Three electrons on a ring with a sideways force

Three electrons (ħ = m = 1) move in the continuum on a ring of circumference 8, with −4 ≤ x ≤ 4, in the potential v(x) = −cos(πx/4). They have the softened Coulomb repulsion w(r) = 1/√(r² + 0.25) along the chord r = (8/π)|sin(πΔx/8)|. E is the lowest doublet without flux. What does a flux Φ of half a quantum do?

Bounds, including those on w and one-electron levels, are rounded outwards (lower ones down, upper ones up). Gaps come from the printed numbers.

The lowest one-electron levels are:
Φ | orbital | free wavenumber | energy to first order in v | certified at least
0 | 1 | 0 | 0 + 0 | −0.628
0 | 2, 3 | ±(1/4)π | 0.308 + 0 ± 0 | 0.073, 0.616
0 | 4, 5 | ±(1/2)π | 1.234 + 0 ± 0 | 1.305, 1.389
½ | 1, 2 | ±(1/8)π | 0.077 + 0 ± 0.500 | −0.628, 0.065
½ | 3, 4 | ±(3/8)π | 0.694 + 0 ± 0 | 0.698, 0.995
Dropping w gives E ≥ −2 × 0.628 + 0.073 = −1.183, and w ≥ w(8/π) ≥ 0.385 for each of three pairs raises that to −0.028.

A preliminary trial state gives E ≤ 1.25. Bazley's inequality w ≥ P[P(w + c)⁻¹P]⁻¹P − c holds for any projection P and shift c > 0. If P keeps the orbital products with energy under the cutoff 1.25 + 3c, all others stay at or above 1.25, and a finite matrix gives the bound. Projected singly, the pairs in the orbitals (1,1,2), even or odd under exchange, would trade means for harmonic means:
pair | number | ⟨w⟩ | 1/⟨1/(w + 0.1)⟩ − 0.1
(1,1) even | 1 | 1.154 | 0.956
(1,2) odd | 1.5 | 0.882 − 0.242 ≈ 0.640 | 0.580
(1,2) even | 0.5 | 0.882 + 0.242 ≈ 1.124 | 0.924
First order is about −1.183 + 1.154 + 1.5 × 0.640 + 0.5 × 1.124 ≈ 1.493. The cutoff 1.55 keeps 20 doublets and gives 1.192. The best trial state's main configurations in the first eight orbitals have these uncertified weights.
orbitals | energy | in that matrix's lowest state | in the best trial state
(1,1,2) | −2 × 0.628 + 0.073 = −1.183 | 0.8620 | 0.8274
(1,2,3) | −0.628 + 0.073 + 0.616 = 0.061 | 0.0850 | 0.1027
(1,1,4) | −2 × 0.628 + 1.305 = 0.049 | 0.0442 | 0.0533
(1,2,5) | −0.628 + 0.073 + 1.389 = 0.834 | 0.0043 | 0.0045
(2,2,4) | 2 × 0.073 + 1.305 = 1.451 | 0.0020 | 0.0027
(2,3,3) | 0.073 + 2 × 0.616 = 1.305 | 0.0015 | 0.0024
(1,3,4) | −0.628 + 0.616 + 1.305 = 1.293 | 0.0010 | 0.0020
all others | – | under 0.0005 | 0.0050

Rayleigh–Ritz gives upper bounds, and gaps are relative to w's effect, 2.43.
c | cutoff | states | lower | upper | gap | time
0.1 | 1.55 | 20 | 1.192 | 1.266 | 3.0% | 40 ms
0.7 | 3.35 | 49 | 1.229 | 1.254 | 1.0% | 40 ms
2 | 7.25 | 166 | 1.2432 | 1.2473 | 0.17% | 70 ms
5 | 16.25 | 536 | 1.24589 | 1.24630 | 0.017% | 0.18 s
10 | 31.25 | 1420 | 1.246163 | 1.246202 | 0.0016% | 1.2 s
At the fixed cutoff 16.25, c = 0.25 gives 1.24453, c = 2.5 gives 1.24562, c = 5 gives 1.24589 and c = 5.5 gives only the omitted states' 16.25 − 3 × 5.5 = −0.25. Altogether 1.246163 ≤ E ≤ 1.246202.

The same method encloses the other states.
state | bound without w | main orbitals and weight | lower | upper | minus E
lowest quartet at Φ = 0 | 0.061 | (1,2,3), 95% | 1.7628940 | 1.7628975 | [0.5166920, 0.5167345]
lowest doublet at Φ = ½ | −1.191 | (1,1,2), 80% | 1.207008 | 1.207044 | [−0.039194, −0.039119]
lowest quartet at Φ = ½ | 0.135 | (1,2,3), 95% | 1.8851513 | 1.8851552 | [0.6389493, 0.6389922]
The flux lowers the ground state by between 0.039119 and 0.039194. The ground state is a doublet at both fluxes.

Other repulsions give:
w | ground state at Φ = 0 | at Φ = ½ | shift
0.1/√(r² + 0.25) | doublet [−0.91686, −0.91683] | doublet [−0.92608, −0.92605] | [−0.00925, −0.00919]
0.25/√(r² + 0.25) | doublet [−0.52869, −0.52858] | doublet [−0.54100, −0.54090] | [−0.01242, −0.01221]
0.5/√(r² + 0.25) | doublet [0.09336, 0.09364] | doublet [0.07422, 0.07447] | [−0.01942, −0.01889]
1.5/√(r² + 0.25) | doublet [2.28367, 2.28409] | doublet [2.22081, 2.22119] | [−0.06328, −0.06248]